Weighted clusters for the mixed-field Ising antiferromagnet on a modulated face-centred cubic lattice, J = (0.2, 1, 0.2, 0.6), g = 4, h = 0.8

Spins 1/2 with Pauli matrices X, Y, Z sit on an infinite face-centred cubic lattice with a periodic pattern of couplings. Its 3D cell has two sites (A1, A2), and A2(−1,0,0) is A2 shifted by (−1,0,0) cells. Each cell's twelve bonds form four classes of equivalent bonds:
class 1, J₁ = 0.2: A1–A2, A1–A2(−1,0,0), A1–A2(0,−1,0), A1–A2(−1,−1,0) (making sheets)
class 2, J₂ = 1: A1–A1(0,1,0), A2–A2(1,0,0) (making chains)
class 3, J₃ = 0.2: A1–A2(0,0,−1), A1–A2(−1,0,−1), A1–A2(0,−1,−1), A1–A2(−1,−1,−1) (making sheets)
class 4, J₄ = 0.6: A1–A1(1,0,0), A2–A2(0,1,0) (making chains)
At these couplings classes 1 and 3 are also equivalent to each other, but only symmetries that keep each class are used.
H = Σ J ZᵢZⱼ − h Σ Xᵢ − g Σ Zᵢ counts each bond once, with g = 4 and h = 0.8. Bound the ground-state energy per site, e.

Bounds are rounded outwards (lower ones down, upper ones up). Unless stated otherwise, gaps and percentages come from the printed numbers.

Let z₁, z₂, z₃, z₄ be the means of ⟨ZZ⟩ over each class, x that of ⟨X⟩ over the sites and m that of ⟨Z⟩ over the sites. Then e = 0.4 z₁ + z₂ + 0.4 z₃ + 0.6 z₄ − 0.8 x − 4m. A site's X term anticommutes with its half of its bonds plus its Z term, of norm 6.4. Their squares add, so e ≥ −√(0.8² + 6.4²) ≥ −6.4499.

Any state bounds e from above. These repeat a unit along the given cell vectors, perhaps with commuting or disjoint gates on top, so that interval arithmetic can evaluate them on the infinite lattice.
optimized unit | repeated by | e ≤
four unentangled spins | (1,1,0) (1,−1,0) (0,0,1) | −2.2597
four spins with 24 commuting gates exp(−iθSᶻSᶻ), one a bond, in local axes | (1,1,0) (1,−1,0) (0,0,1) | −2.2829
one 16-site cluster | (2,−2,0) (1,1,1) (1,1,−1) | −2.2743
one 16-site cluster joined by four 4-site gates | (2,−2,0) (1,1,1) (1,1,−1) | −2.2842

For Anderson's cluster bound, spread one cell's total couplings, 0.8 for z₁, 2 for z₂, 0.8 for z₃, 1.2 for z₄, −1.6 for x and −8 for m, over the matching terms in a cluster, to make an operator W. Averaged over its symmetry copies, ⟨W⟩ = 2e in the ground state, so e ≥ λ/2 for its lowest eigenvalue λ. The weights can be tuned, and other terms added with weights that cancel over equivalent places, since neither changes that average. These are five of 38 clusters tried with tuned weights, each the best trade-off of bound and simplicity in its size range, except IV, picked as a weaker contrast:
I, a tetrahedron with four of its 24 neighbours: A1, A2, A1(0,1,0), A2(−1,0,0), A2(−1,0,−1), A1(−1,0,0), A1(−1,1,0), A2(0,0,−1)
II, a class-4 bond with eight of its 18 neighbours: A1, A1(1,0,0), A2(0,0,−1), A2(0,−1,−1), A2, A2(0,−1,0), A1(0,1,0), A1(0,−1,0), A1(1,1,0), A1(1,−1,0)
III, a triangle with eight of its 22 neighbours: A1, A1(1,0,0), A2(0,0,−1), A2(0,−1,−1), A1(0,1,0), A1(1,1,0), A2(1,0,−1), A2(−1,0,−1), A1(0,0,−1), A1(1,0,−1), A2(0,1,−1)
IV, a square with seven of its 26 neighbours: A1, A1(1,0,0), A1(1,1,0), A1(0,1,0), A2(0,0,−1), A2(0,1,−1), A2(0,−1,−1), A2(0,1,0), A2(0,−1,0), A2(1,0,0), A2(−1,0,0)
V, a class-4 bond with eight of its 18 neighbours and two further sites: A1, A1(1,0,0), A2(0,0,−1), A2(0,−1,−1), A2, A2(0,−1,0), A1(0,1,0), A1(0,−1,0), A1(1,1,0), A1(1,−1,0), A2(0,1,−1), A2(0,−2,−1)

The table has certified lower bounds on e, with the number of free weights in brackets. The gap is from a row's best bound to the best trial state's energy, relative to that energy's magnitude, 2.2842.
cluster | sites | bonds by class | equal weights | tuned weights | added pair terms | added three-site terms | gap | seconds
I | 8 | 6+4+6+2 | −2.7376 | −2.3659 (17) | −2.3599 (58) | not run | 3.3% | 0.9
II | 10 | 8+4+8+5 | −2.9228 | −2.3473 (11) | −2.3417 (32) | −2.3402 (116) | 2.5% | 30
III | 11 | 6+4+12+5 | −3.2224 | −2.3443 (24) | −2.3345 (105) | not run | 2.2% | 21
IV | 11 | 8+2+8+4 | −3.6471 | −2.3739 (11) | −2.3683 (39) | not run | 3.7% | 5
V | 12 | 8+4+12+7 | −3.0490 | −2.3429 (15) | −2.3389 (55) | not run | 2.4% | 12
On III, tuned weights close 94% of the gap from −3.2224 and added pair terms 1.0%. The 10 sites of II beat the 11 of IV by 0.0281.

Number the sites of II from 1 to 10. Each row's terms share its weight evenly.
for | terms | equal weight | mean in a ground state of that W | tuned weight
z₁ | 1–5, 1–6, 2–5, 2–6 | 0.4 | −0.698 | 0.69
z₁ | 5–7, 5–9, 6–8, 6–10 | 0.4 | 0.831 | 0.11
z₂ | 1–7, 1–8, 2–9, 2–10 | 2 | −0.821 | 2
z₃ | 1–3, 1–4, 2–3, 2–4 | 0.4 | −0.698 | 0.69
z₃ | 3–7, 3–9, 4–8, 4–10 | 0.4 | 0.831 | 0.11
z₄ | 1–2 | 0.24 | 0.465 | 0.9
z₄ | 3–4 | 0.24 | 0.915 | 0.09
z₄ | 5–6 | 0.24 | 0.915 | 0.1
z₄ | 7–9, 8–10 | 0.48 | 0.740 | 0.11
x | 1, 2 | −0.32 | 0.490 | −1.24
x | 3, 4 | −0.32 | 0.288 | −0.06
x | 5, 6 | −0.32 | 0.288 | −0.06
x | 7, 8, 9, 10 | −0.64 | 0.302 | −0.24
m | 1, 2 | −1.6 | −0.726 | −4.62
m | 3, 4 | −1.6 | 0.957 | −0.64
m | 5, 6 | −1.6 | 0.957 | −0.64
m | 7, 8, 9, 10 | −3.2 | 0.869 | −2.1
Equal weights let m be −0.726 on site 1 but 0.957 on the equivalent site 5. Tuning gives these two terms the weights −2.3 and −0.32, and both means become 0.520 in a mixture of the tuned W's lowest states. With these rounded weights, interval Cholesky factorization proves W ≥ −4.6949, so e ≥ −2.3475. The table's −2.3473 comes from a separate certificate, with the weights tuned to seven decimals.

That optimum still tells apart operators that the lattice makes equivalent. Added terms equalize the sets (a), (b) and (c) in turn, each the best of up to four tried, using seven of the 21 further free weights.
set | added terms | mean just before its turn | weight
(a) | X₁X₂ | 0.406 | −0.033
(a) | X₃X₄ | 0.514 | 0.04
(a) | X₅X₆ | 0.514 | 0.046
(a) | X₇X₉, X₈X₁₀ | 0.380 | −0.053
(b) | Y₁Y₃, Y₁Y₄, Y₂Y₃, Y₂Y₄ | 0.089 | 0.114
(b) | Y₃Y₇, Y₄Y₈, Y₃Y₉, Y₄Y₁₀ | 0.057 | −0.114
(c) | X₁Z₃, X₁Z₄, X₂Z₃, X₂Z₄ | 0.374 | −0.114
(c) | Z₁X₃, Z₂X₃, Z₁X₄, Z₂X₄ | 0.374 | −0.058
(c) | X₃Z₇, X₃Z₉, X₄Z₈, X₄Z₁₀ | 0.406 | 0.158
(c) | Z₃X₇, Z₄X₈, Z₃X₉, Z₄X₁₀ | 0.369 | 0.014
The 17 earlier weights are now 0.639, 0.161, 2, 0.734, 0.066, 0.816, 0.149, 0.097, 0.138, −1.051, −0.188, −0.138, −0.223, −4.404, −0.662, −0.644, −2.29. With this rounding, W ≥ −4.6863, so e ≥ −2.3432, a gain of 0.0043. With unrounded weights, the three steps bring 55%, 17% and 27% of the gain (99% in all, owing to rounding). The table's −2.3417 comes from a separate certificate, with all 32 free weights tuned to seven decimals.

The best lower bound is the table's entry for III with added pair terms, whose certificate isn't printed. So −2.3345 ≤ e ≤ −2.2842, which is 0.0245 to 0.0748 below the unentangled state's −2.2597.
uncertified mean | optimum of cluster III | best trial state | difference × coefficient in e
z₁ | 0.2158 | 0.2743 | 0.0234
z₂ | 0.0784 | 0.1150 | 0.0366
z₃ | 0.2266 | 0.2632 | 0.0146
z₄ | 0.0882 | 0.1287 | 0.0243
x | 0.6724 | 0.6546 | 0.0142
m | 0.5262 | 0.5419 | −0.0628
The last column adds up to 0.0503, which is cluster III's gap.

Retuning cluster III, without added terms, at other values of h gives these bounds, beside some of its uncertified means:
h | e ≥ | x
0.2 | −2.0239 | 0.26
0.4 | −2.1035 | 0.51
0.6 | −2.2163 | 0.61
1 | −2.4817 | 0.71
1.2 | −2.6258 | 0.73
1.6 | −2.9287 | 0.78
Used as a trial state at another h, the original ground state has energy e + (−x)(h − 0.8), which can't be below that row's bound. Since e ≤ −2.2842, h = 1.6 gives x ≤ (−2.9287 + 2.2842)/(−0.8) ≤ 0.806 and h = 0.4 gives x ≥ (−2.1035 + 2.2842)/0.4 ≥ 0.451.